A dilute three-dimensional Bose gas with one repulsive step

Spinless bosons fill space, with ħ = mass = 1 and a pair potential v(r) that is 36 up to r = 1 and 0 beyond. We bound the ground-state energy per particle, e, in the thermodynamic limit, at the densities n = 0.00001, n = 10⁻⁸, n = 10⁻⁹ and n = 10⁻¹⁴.

Bounds on e are rounded outwards (lower ones down, upper ones up), and the gaps between them come from the printed numbers. Each k² is rounded down.

Solve ∇²f = vf outwards, with sinh(κr)/r and cosh(κr)/r, κ = √v: κ = 6 gives f′/f = 5.0001 at r = 1. Matching 1 − a/r gives the scattering length a = 5.0001/6.0001 = 0.83334. Energies marked * are in units of the dilute limit, 2πna. The mean field would give e* ≤ 14.400.

Dyson's lemma. If −∇²f + vf = k²f has f > 0 and f′ ≥ 0 up to R, then integrating along rays in the other particles' Voronoi cells gives H ≥ k²X/2, where X counts the particles with a neighbour within R. The others form a packing, so their share is at most √2/(nR³) (Hales), and e ≥ k²(1 − share)/2.

From above, take such an f with f′(b) just above 0, scaled to 1 from b on. Its product over pairs has e = (n/2)∫g(v − ½∇²ln f) (Jackson–Feenberg). The bracket is nonnegative, and as f ≤ 1 the pair distribution obeys g ≤ f²/(1 − h)², with h = n∫(1 − f²). So e ≤ e₂/(1 − h)², where e₂ = (n/2)∫(f′² + vf²).

Quantity | n = 0.00001 | n = 10⁻⁸ | n = 10⁻⁹ | n = 10⁻¹⁴
na³ | 5.79×10⁻⁶ | 5.79×10⁻⁹ | 5.79×10⁻¹⁰ | 5.79×10⁻¹⁵
R | 66 | 640 | 1300 | 70000
k² | 0.00000889 | 9.55×10⁻⁹ | 1.13×10⁻⁹ | 7.28×10⁻¹⁵
packed share | 0.492 | 0.5395 | 0.644 | 0.412
e* ≥ | 0.0431 | 0.0419 | 0.0384 | 0.0408
b | 20 | 200 | 500 | 20000
h | 0.00857 | 0.000841 | 0.000525 | 8.39×10⁻⁶
e₂* | 1.0522 | 1.00502 | 1.0020 | 1.0000
e* ≤ | 1.0705 | 1.0068 | 1.0031 | 1.0001

Cells (Lieb–Yngvason). In Neumann cells of side ℓ, keep a share η of the kinetic energy, with gap Δ = ηπ²/(2ℓ²), and turn the rest into UX, with U = (1 − η)k²/2. In the constant state |0⟩ of p particles, let q be the chance that a pair is within R, and q₀ ≤ 1 its value without walls. Then ⟨X⟩ ≥ x = p(q/q₀)(1 − (1 − q₀)^(p−1)), and counting pairs gives ⟨X²⟩/⟨X⟩ ≤ w = min(p, p(p − 1)q[2 + (p − 2)(4q₀ + (p − 3)q)]/x). Since X ≥ X|0⟩⟨0|X/⟨X⟩, the cell's energy Eₚ is at least the smaller root of E² − (Δ + Uw)E + ΔUx, and E₁ = 0. If Eₚ ≥ μp − c up to a p at which Eₚ ≥ μp, superadditivity extends that to all p, and e ≥ μ − c/(nℓ³). The tables show a few p, and their x, w and Eₚ* use unrounded inputs.

n = 0.00001: ℓ = 59, R = 25, k² = 0.00017 and η = 0.26 give Δ* = 7.04, U* = 1.20 and q = 0.1877. Take μ* = 0.3495.
p | 2 | 4 | 6
x | 0.3753 | 1.610 | 3.014
w | 2.000 | 4.000 | 6.000
Eₚ* | 0.3490 | 1.290 | 2.098
Eₚ* − μ*p | −0.35 | −0.108 | 0.001
The worst of all p ≤ 6 is p = 2, so e* ≥ 0.3495 − 0.35/2.05379, which certifies 0.179.

n = 10⁻⁸: ℓ = 790, R = 170, k² = 5.13×10⁻⁷ and η = 0.24 give Δ* = 36.2, U* = 3.72 and q = 0.03236. Take μ* = 0.6761.
p | 2 | 4 | 9 | 13
x | 0.06471 | 0.3723 | 2.016 | 4.036
w | 2.000 | 2.502 | 5.231 | 9.250
Eₚ* | 0.2008 | 1.131 | 5.408 | 8.801
Eₚ* − μ*p | −1.1514 | −1.5734 | −0.6769 | 0.0117
The worst of all p ≤ 13 is p = 4, so e* ≥ 0.6761 − 1.5734/4.93039, which certifies 0.356.

n = 10⁻⁹: ℓ = 1900, R = 340, k² = 6.38×10⁻⁸ and η = 0.21 give Δ* = 54.8, U* = 4.81 and q = 0.01946. Take μ* = 0.8270.
p | 2 | 3 | 7 | 13 | 19
x | 0.03892 | 0.1154 | 0.7698 | 2.665 | 5.456
w | 2.000 | 2.121 | 3.046 | 5.919 | 10.89
Eₚ* | 0.1597 | 0.4714 | 3.058 | 9.532 | 15.74
Eₚ* − μ*p | −1.4943 | −2.0096 | −2.731 | −1.219 | 0.027
The worst of all p ≤ 19 is p = 7, so e* ≥ 0.8270 − 2.731/6.859, which certifies 0.428.

n = 10⁻¹⁴: ℓ = 140000, R = 12000, k² = 1.44×10⁻¹² and η = 0.081 give Δ* = 389, U* = 12.6 and q = 0.002391. Take μ* = 1.415.
p | 2 | 13 | 27 | 62 | 96
x | 0.004782 | 0.3676 | 1.624 | 8.362 | 19.31
w | 2.000 | 2.414 | 3.822 | 12.00 | 26.98
Eₚ* | 0.05675 | 4.353 | 19.09 | 91.55 | 169.4
Eₚ* − μ*p | −2.77325 | −14.042 | −19.115 | 3.82 | 33.56
The worst of all p ≤ 96 is p = 27, so e* ≥ 1.415 − 19.115/27.44, which certifies 0.718.

Result | n = 0.00001 | n = 10⁻⁸ | n = 10⁻⁹ | n = 10⁻¹⁴
e* ≥, cells reoptimized for Temple's Ux(Δ − Uw)/(Δ − Ux) | 0.158 | 0.316 | 0.401 | 0.714
best gap/upper bound | 83% | 65% | 57% | 28%